Barta's bound for the Heisenberg model on a 16-site fragment of the square lattice

For 16 spins 1/2, H = Σ Sᵢ·Sⱼ over 22 bonds: the path 9–10–…–13, 1–4, 2–3, 2–5, 3–4, 3–6, 4–7, 5–6, 5–10, 6–7, 6–11, 7–8, 7–12, 8–13, 11–14, 12–15, 13–16, 14–15, 15–16. Bound the lowest energy E with total Sᶻ = 0, and the step from E to the lowest energy with Sᶻ = 1.

Bounds are rounded outwards (lower ones down, upper ones up) unless marked “about”. Errors and the step's range come from the printed bounds.

Rotating the sublattice {1,3,5,7,9,11,13,15} by π about z (Marshall) makes every exchange element −1/2, so E ≥ min Hψ/ψ for any ψ > 0 on the 12,870 configurations with 8 spins down. By Lieb–Mattis the ground state has spin (8 − 8)/2 = 0, so E is its energy. If a counts antiparallel bonds, ψ = 1 has Hψ/ψ = 5.5 − a. As a is at most 22 and averages 22×2×8×8/(16×15) = 176/15, −16.5 ≤ E ≤ −6.233.

Take ψ = tᵃ with t = 1.28. Exchanging an antiparallel bond's spins adds −½t^(the change in a) to the diagonal energy. The worst configuration at each a:
a | configurations | down spins of the worst | Hψ/ψ
22 | 2 | {1,3,5,7,9,11,13,15} | −5.5 − ½(2t⁻² + 6t⁻³ + 4t⁻⁴ + 6t⁻⁵ + 4t⁻⁶) ≥ −9.614
20 | 4 | {3,4,5,7,9,11,13,15} | −4.5 − ½(t² + t⁻¹ + 2t⁻² + 6t⁻³ + 4t⁻⁴ + 4t⁻⁵ + 2t⁻⁶) ≥ −9.306
19 | 32 | {2,4,5,7,9,11,13,15} | −4 − ½(t + 2 + t⁻¹ + 4t⁻² + 4t⁻³ + 3t⁻⁴ + 3t⁻⁵ + t⁻⁶) ≥ −9.315
18 | 48 | {1,2,6,7,9,11,13,15} | −3.5 − ½(2t + 2 + 4t⁻¹ + 2t⁻² + 4t⁻³ + 2t⁻⁴ + 2t⁻⁵) ≥ −9.571
17 | 160 | {1,3,5,7,9,12,13,14} | −3 − ½(t² + 2t + 2 + 2t⁻¹ + 4t⁻² + 5t⁻³ + t⁻⁴) ≥ −9.480
16 | 366 | {1,3,5,7,9,12,13,15} | −2.5 − ½(t⁶ + t + 1 + 3t⁻¹ + 4t⁻² + 5t⁻³ + t⁻⁴) ≥ −9.610
15 | 692 | {1,3,6,8,10,11,13,15} | −2 − ½(2t² + 2t + 6 + 2t⁻¹ + 3t⁻³) ≥ −9.415
14 | 1302 | {1,3,5,6,9,12,13,15} | −1.5 − ½(4t² + 2t + 4 + 4t⁻¹) ≥ −9.620
13 | 1916 | {2,4,5,7,9,12,13,15} | −1 − ½(t⁶ + t² + 3t + 5 + 3t⁻¹) ≥ −9.611
12 | 2346 | {1,2,3,8,10,11,12,13} | −0.5 − ½(2t³ + 4t² + 2t + 4) ≥ −9.154
11 | 2288 | {2,3,4,7,9,12,13,15} | −½(t⁶ + 2t³ + 3t² + t + 1 + 3t⁻¹) ≥ −9.066
10 | 1808 | {1,5,6,7,10,11,12,13} | 0.5 − ½(2t⁵ + t⁴ + t³ + t² + 2t + 2 + t⁻¹) ≥ −8.817
9 | 1080 | {3,4,6,7,8,9,11,14} | 1 − ½(t⁵ + t⁴ + 3t³ + 2t² + t + 1) ≥ −7.985
8 | 524 | {1,4,5,6,7,10,11,12} | 1.5 − ½(2t⁴ + 4t³ + 2t²) ≥ −7.018
7 | 220 | {5,6,7,8,10,11,12,13} | 2 − ½(3t⁵ + t⁴ + 2t³ + t²) ≥ −7.413
6 | 64 | {2…9} | 2.5 − ½(2t⁶ + t³ + 2t² + 1) ≥ −5.086
5 | 12 | {1…7,9} | 3 − ½(t⁶ + t⁴ + 2t² + 1) ≥ −2.680
4 | 6 | {1…8} | 3.5 − ½(2t⁶ + t⁴ + t³) ≥ −3.289
So E ≥ −9.620. Raising t worsens the row a = 14, and lowering it a = 22. Numerically, those values of a hold 11% and 11% of the true state's weight.

For comparison, H is the sum of the stars of 1, 3 and 4 bonds around {1,3,5,7,9,11,13,15}, with the minima −(1 + 2)/4, −(3 + 2)/4 and −(4 + 2)/4, so E ≥ −2×0.75 − 4×1.25 − 2×1.5 = −9.5.

The eigenvector certifies −8.49330 ≤ E ≤ −8.49329. Barta's and Rayleigh's bounds, each optimized, with parameters counted after symmetry and errors relative to that upper end:
  tᵃ (1 parameter): −9.618 (13%) and −8.034 (5.4%)
  a factor per bond (11 parameters, 0.1 s): −9.205 (8.4%) and −8.256 (2.8%)
  + pairs at distance 2 (30 parameters, 0.4 s): −9.067 (6.8%) and −8.355 (1.6%)
  + all pairs (56 parameters, 1 s): −8.835 (4.0%) and −8.432 (0.72%)
Rayleigh's best t is about 1.411, and at its unrounded value Barta's bound is about −12.2.

With 7 spins down, such functions give [−8.6, −8.118]. So by them alone the singlet–triplet gap lies between −8.6 + 8.432 = −0.168 and −8.118 + 8.835 = 0.717, which doesn't even show its sign. That sector's eigenvector certifies [−8.16997, −8.16996], and the two eigenvectors narrow the difference to [0.32332, 0.32334].